Delsarte–Yudin bounds for 65 quaternionic lines on ℍP² with the Gaussian core exp(−12r²)

N = 65 lines in quaternionic 3-space act as classical particles. Unit vectors x and y have the distance r = √(1 − |⟨x,y⟩|²). The energy E sums exp(−12r²) over all 2080 pairs, and E₀ is its minimum.

Bounds are rounded outwards (lower ones down, upper ones up). Gaps come from the printed bounds, and shares of the gap are rounded so that they add up.

With t = |⟨x,y⟩|², a pair has f(t) = exp(12t − 12). The zonal polynomials of ℍP² are P₁ = (3t − 1)/2, P₂ = (28t² − 21t + 3)/10, P₃ = (30t³ − 36t² + 12t − 1)/5, P₄ = (99t⁴ − 165t³ + 90t² − 18t + 1)/7, … By the addition theorem, each structure factor S_k = 1 + (2/65) Σ_pairs P_k(t) is a sum of squares. For h = Σ c_k P_k,
E = 2112.5 c₀ − 32.5 h(1) + Σ_pairs (f − h) + 32.5 Σ_(k≥1) c_k S_k,
so E₀ ≥ 2112.5 c₀ − 32.5 h(1) if h ≤ f and c₁, c₂, … ≥ 0.

Where should h touch f? The uniform moments are ⟨t^j⟩ = 1/3, 1/7, 1/14, 5/126, … If S₁ to S_m vanished, a particle's 64 partners would have Σ t^j = 65⟨t^j⟩ − 1 = 62/3, 58/7, 51/14, 199/126, … up to j = m. Rule m, the Gauss or Radau quadrature for these sums, puts w partners at each root t of a polynomial. As f's derivatives are nonnegative, its Hermite interpolant there is an h ≤ f. Each has c_k ≥ 0, and proves E₀ ≥ 32.5 Σ w f. The last column is the rule's own 1 + Σ w P_(m+1)(t), which no real configuration can make negative. All entries are calculated from the unrounded t and w.
m | polynomial | t (w) | f(t) | lower bound | S_(m+1)
1 | 96t − 31 | 0.323 (64) | 0.0002960 | 0.61 | −4.5
2 | t(217t − 87) | 0 (12.45), 0.401 (51.55) | 6.144×10⁻⁶, 0.0007549 | 1.267 | −1.9
3 | 140t² − 84t + 9 | 0.140 (27.43), 0.460 (36.57) | 3.283×10⁻⁵, 0.001540 | 1.860 | 1.0
At m = 4, the rule has a root outside (0, 1). Rule 3 has S₅ = 1.9, S₆ = 0.53, S₇ = 0.82, S₈ = 1.3, S₉ = 0.96, and nothing negative up to k = 16, so by duality those degrees add nothing.

For an explicit h of degree 3, round the nodes to 0.15, 0.15, 0.45, 0.45 (doubled where h is tangent). Calculated unrounded and shown to 6 decimals, f's divided differences are
order 0: 0.000037, 0.000037, 0.00136, 0.00136
order 1: 0.000446, 0.004411, 0.016324
order 2: 0.013215, 0.039713
order 3: 0.088324
h = 0.000037 + 0.000446(t − 0.15) + 0.013215(t − 0.15)² + 0.088324(t − 0.15)²(t − 0.45)
= −0.000627 + 0.010392t − 0.053027t² + 0.088324t³
= 0.001571 + 0.009856 P₁ + 0.018915 P₂ + 0.014721 P₃.
Here f − h = (t − 0.15)²(t − 0.45)² f⁽⁴⁾(ξ)/24 ≥ 0, h(1) = 0.04506 and E₀ ≥ 1.85.

The best of 1000 numerical descents has, numerically, 65 inequivalent sites, with t from 0.017 to 0.542. Its verified energy gives 1.860 ≤ E₀ ≤ 2.021. Relative to the upper bound, the gap is 70% at degree 1, 37% at 2 and 8.0% at 3.

Of the remaining gap of 0.161, Σ (f − h) supplies 83.1% (all shares are uncertified, and from unrounded values). Here the trial's pairs are assigned to the relaxed optimum's nearest shell in t:
r | partners, relaxed | partners, trial | share of gap
0.735 | 36.6 | 35.54 | 50.7%
0.928 | 27.4 | 28.46 | 32.4%
The S_k supply 16.9%. Forbidding P_k at degree 3 adds the last column to the relative gap. A 0 means zero within the solvers' tolerance.
k | c_k | relaxed S_k | trial S_k | share of gap | loss
1 | 0.0102 | 0 | 0.00043 | 0.1% | 90%
2 | 0.0199 | 0 | 0.0049 | 2.0% | 62%
3 | 0.0154 | 0 | 0.048 | 14.8% | 29%

No slack term can exceed the gap, so a ground state has every r ≥ 0.37 (by interval bounds on the last f − h; the trial's least is 0.677) and S₁ ≤ 0.161/(32.5c₁) ≤ 0.49.